Weighted cluster bounds for the t–J model on the triangular tube at n = 1/2

Spin-½ electrons move on an infinite one-dimensional lattice with sites A, B and C in each cell, and the operators c are projected so that no site is doubly occupied. Each cell's bonds, with the far end's cell offset in brackets, are of two types:
  α (legs): A–A(1), B–B(1), C–C(1), with t = 1, J = 0.5
  β (rungs): A–B, A–C, B–C, with t = 0.7, J = 0.24
Each site has four bonds.

  H = Σ_bonds [−t T_ij + J(S_i·S_j − (1/4) n_i n_j)],

with T_ij = Σ_σ (c†_iσ c_jσ + h.c.), n_i = n_i↑ + n_i↓ and S_i the spin at i. There are n = 1/2 electrons per site, or 3/2 per cell, and e is the ground-state energy per site. How well do clusters of 2 to 10 sites bound e from below?

Bounds are rounded outwards (lower ones down, upper ones up). Unless stated otherwise, gaps and percentages come from the printed numbers.

Single bonds. First write H as a sum of two-site operators h.
  α, 3 per cell: h = −T_12 + 0.5 S_1·S_2 − 0.125 n_1 n_2. With N = 0 to 2 electrons the lowest levels are 0, −1 and −0.5.
  β, 3 per cell: h = −0.7 T_12 + 0.24 S_1·S_2 − 0.06 n_1 n_2. The levels are 0, −0.7 and −0.24.
The minima add, so e ≥ [3 × (−1) + 3 × (−0.7)]/3 = −1.7000.

Upper bounds come from trial states. Uncorrelated sites, filled at random, have energy −0.04625. A Fermi sea with one fixed spin direction on each site (a net spin of 0.25 per site) gives e ≤ −0.7173. Matrix-product states of bond dimension 16, 40 and 100 give e ≤ −0.7913, −0.8119 and −0.8227. A gap is the distance from a lower bound to −0.8227, relative to the energy −0.04625 + 0.8227 ≈ 0.7765 gained over the uncorrelated sites.

Anderson's clusters. Averaging a ground state over the lattice's symmetries keeps its energy and gives equivalent terms equal means. All sites are equivalent. So if a cluster operator h has the same total coefficient, for each type of term, as one cell of H − μ Σ n_i, then 3e − 1.5μ = ⟨h⟩, which is at least the lowest level λ of h over all sectors of particle number and Sᶻ. Each bound has its own best μ, and a cluster's means refer to a mixture of the lowest states of h with the right density. The table gives the lower bound on e when each total is shared equally, and when the shares are optimized. Sites are named by position, so B1 is site B of cell 1.
row | sites | shape | bonds | largest sector | equal weights | optimized | gap | seconds
(a) | A0 B0 A1 | path | 1α 1β | 6 | −1.3118 | −1.3066 | 62% | <0.1
(b) | A0 B0 A1 B1 | 4-ring | 2α 2β | 12 | −1.3066 | −1.3066 | 62% | <0.1
(c) | A0 B0 C0 A1 | triangle, one dangling site | 1α 3β | 12 | −1.3776 | −1.2569 | 56% | <0.1
(d) | A0 B0 C0 A1 B1 | triangle, 4-ring | 2α 4β | 30 | −1.1814 | −1.1660 | 44% | 0.1
(e) | A0 A1 B1 C1 A2 | triangle, two dangling sites | 2α 3β | 30 | −1.1584 | −1.1043 | 36% | 0.1
(f) | A0 B0 C0 A1 B1 C1 | two triangles, three 4-rings | 3α 6β | 90 | −1.1021 | −1.1021 | 36% | <0.1
(g) | A0 B0 A1 B1 C1 A2 | triangle, 4-ring, one dangling site | 3α 4β | 90 | −1.0949 | −1.0439 | 28% | 0.2
(h) | A0 B0 C0 A1 B1 C1 A2 | two triangles, three 4-rings, one dangling site | 4α 6β | 210 | −1.0347 | −0.9858 | 21% | 0.6
(i) | A0 B0 A1 B1 C1 A2 B2 | triangle, two 4-rings | 4α 5β | 210 | −0.9965 | −0.9684 | 19% | 0.3
(j) | A0 B0 C0 A1 B1 C1 A2 B2 | two triangles, four 4-rings | 5α 7β | 560 | −0.9964 | −0.9495 | 16% | 1
(k) | A0 B0 C0 A1 B1 C1 A2 B2 C2 | three triangles, six 4-rings | 6α 9β | 1680 | −0.9384 | −0.9185 | 12% | 1
(l) | A0 B0 C0 A1 B1 C1 A2 B2 C2 A3 | three triangles, six 4-rings, one dangling site | 7α 9β | 4200 | −0.9471 | −0.9125 | 12% | 9
With equal weights (c) and (l) each lose to some smaller cluster. Optimized, (k) with 9 sites beats every equal-weight row. At equal size, optimized (e) beats (d), (g) beats (f) and (i) beats (h) despite having fewer bonds.

Number the sites as listed, from 1. Row (a) has bonds α 13, β 12. Its optimized weights, at μ = −0.74, round to
  h = −3 T_13 − 2.1 T_12 + 1.5 S_1·S_3 + 0.72 S_1·S_2 − 0.375 n_1 n_3 − 0.18 n_1 n_2 + 1.11 n_1 + 0.36 n_2 + 0.75 n_3.
With 0, 1, 2, … electrons the lowest levels are about 0.00, −2.810, −2.810, 0.46. The proved minimum gives e ≥ [−2.8097 − 0.74 × 1.5]/3 ≥ −1.3066.

Row (d) has bonds α 14 25, β 12 13 23 45. Its optimized weights, at μ = 0.09, round to
  h = −3(T_14 + T_25)/2 − 0.65 T_12 − 0.7(T_13 + T_23)/2 − 0.75 T_45 + 1.5(S_1·S_4 + S_2·S_5)/2 − 0.36 S_1·S_2 + 0.97(S_1·S_3 + S_2·S_3)/2 + 0.11 S_4·S_5 − 0.375(n_1 n_4 + n_2 n_5)/2 − 0.27 n_1 n_2 + 0.6(n_1 n_3 + n_2 n_3)/2 − 0.51 n_4 n_5 − 0.27(n_1 + n_2)/2 − 0.36 n_3 + 0.36(n_4 + n_5)/2.
The levels are about 0.00, −2.25, −3.631, −3.636, −3.19, −2.12. The proved minimum gives e ≥ [−3.6356 + 0.09 × 1.5]/3 ≥ −1.1669. A separate certificate, not shown, has less rounded coefficients, and its own minimum over all particle numbers gives −1.1660.

Row (e) has bonds α 12 25, β 23 24 34. Its optimized weights, at μ = 0.12, round to
  h = −3(T_12 + T_25)/2 − 1.95(T_23 + T_24)/2 − 0.15 T_34 + 1.5(S_1·S_2 + S_2·S_5)/2 + 0.83(S_2·S_3 + S_2·S_4)/2 − 0.11 S_3·S_4 − 0.375(n_1 n_2 + n_2 n_5)/2 − 0.05(n_2 n_3 + n_2 n_4)/2 − 0.13 n_3 n_4 − 0.26(n_1 + n_5)/2 + 0.4 n_2 − 0.5(n_3 + n_4)/2.
The levels are about 0.00, −2.46, −3.494, −3.493, −3.488, −1.85. The proved minimum gives e ≥ [−3.4936 + 0.12 × 1.5]/3 ≥ −1.1046. A separate certificate with less rounded coefficients gives −1.1043.

Row (k) has bonds α 14 25 36 47 58 69, β 12 13 23 45 46 56 78 79 89. In its certificate, at μ = −0.28, h is the sum over rows of the coefficient times the average of the operators.
operators | equal share | mean at equal shares (uncertified) | optimized coefficient, rounded
T_ij on β bonds, total −2.1:
  T_12, T_13, T_23, T_78, T_79, T_89 | 2/3 | 0.41 | −0.86
  T_45, T_46, T_56 | 1/3 | 0.19 | −1.24
S_i·S_j on β bonds, total 0.72:
  S_1·S_2, S_1·S_3, S_2·S_3, S_7·S_8, S_7·S_9, S_8·S_9 | 2/3 | −0.01 | 0.35
  S_4·S_5, S_4·S_6, S_5·S_6 | 1/3 | −0.01 | 0.37
n_i n_j on β bonds, total −0.18:
  n_1 n_2, n_1 n_3, n_2 n_3, n_7 n_8, n_7 n_9, n_8 n_9 | 2/3 | 0.21 | −0.08
  n_4 n_5, n_4 n_6, n_5 n_6 | 1/3 | 0.26 | −0.1
n_i, total 0.84:
  n_1, n_2, n_3, n_7, n_8, n_9 | 2/3 | 0.49 | 0.53
  n_4, n_5, n_6 | 1/3 | 0.52 | 0.31
The terms that leave no choice add −3(T_14 + T_25 + T_36 + T_47 + T_58 + T_69)/6 + 1.5(S_1·S_4 + S_2·S_5 + S_3·S_6 + S_4·S_7 + S_5·S_8 + S_6·S_9)/6 − 0.375(n_1 n_4 + n_2 n_5 + n_3 n_6 + n_4 n_7 + n_5 n_8 + n_6 n_9)/6.
The levels are about 0.00, −1.22, −2.06, −2.22, −2.336, −2.335, −2.24, −1.83, −1.30, −0.54. The proved minimum gives e ≥ [−2.3361 − 0.28 × 1.5]/3 = −0.9187. A separate certificate with less rounded coefficients gives −0.9185. Equal weights let ⟨T_12⟩ exceed ⟨T_45⟩ by 0.22, and the optimum brings both to about 0.35.

Reweighting (k) gains 0.0199, or 17% of its gap at equal weights. By the unrounded bounds of separate runs, reweighting only T_ij gives 96% of that gain, only n_i n_j gives 5%, only n_i gives 3% and only S_i·S_j gives 2%. Reweighting all but T_ij gives 28%, all but n_i n_j gives over 99%, all but n_i gives over 99% and all but S_i·S_j gives 97%.

The gap 0.0958 of (k) splits among the terms of H by the difference of their uncertified means:
term | coefficient per site | mean in the bound | in the best trial state | part of the gap
T_ij on α bonds | −1 | 0.616 | 0.499 | 0.117
T_ij on β bonds | −0.7 | 0.345 | 0.365 | −0.014
S_i·S_j on α bonds | 0.5 | −0.034 | −0.033 | 0.001
n_i n_j on α bonds | −0.125 | 0.163 | 0.192 | −0.004
S_i·S_j on β bonds | 0.24 | −0.041 | −0.057 | −0.004
n_i n_j on β bonds | −0.06 | 0.228 | 0.226 | 0.0001

Result: −0.9125 ≤ e ≤ −0.8227, a gap of 12%. The lower bound comes from row (l), by a separate certificate that is not shown. The best mean-field energy found, −0.7173, is too high by 0.1054 to 0.1952.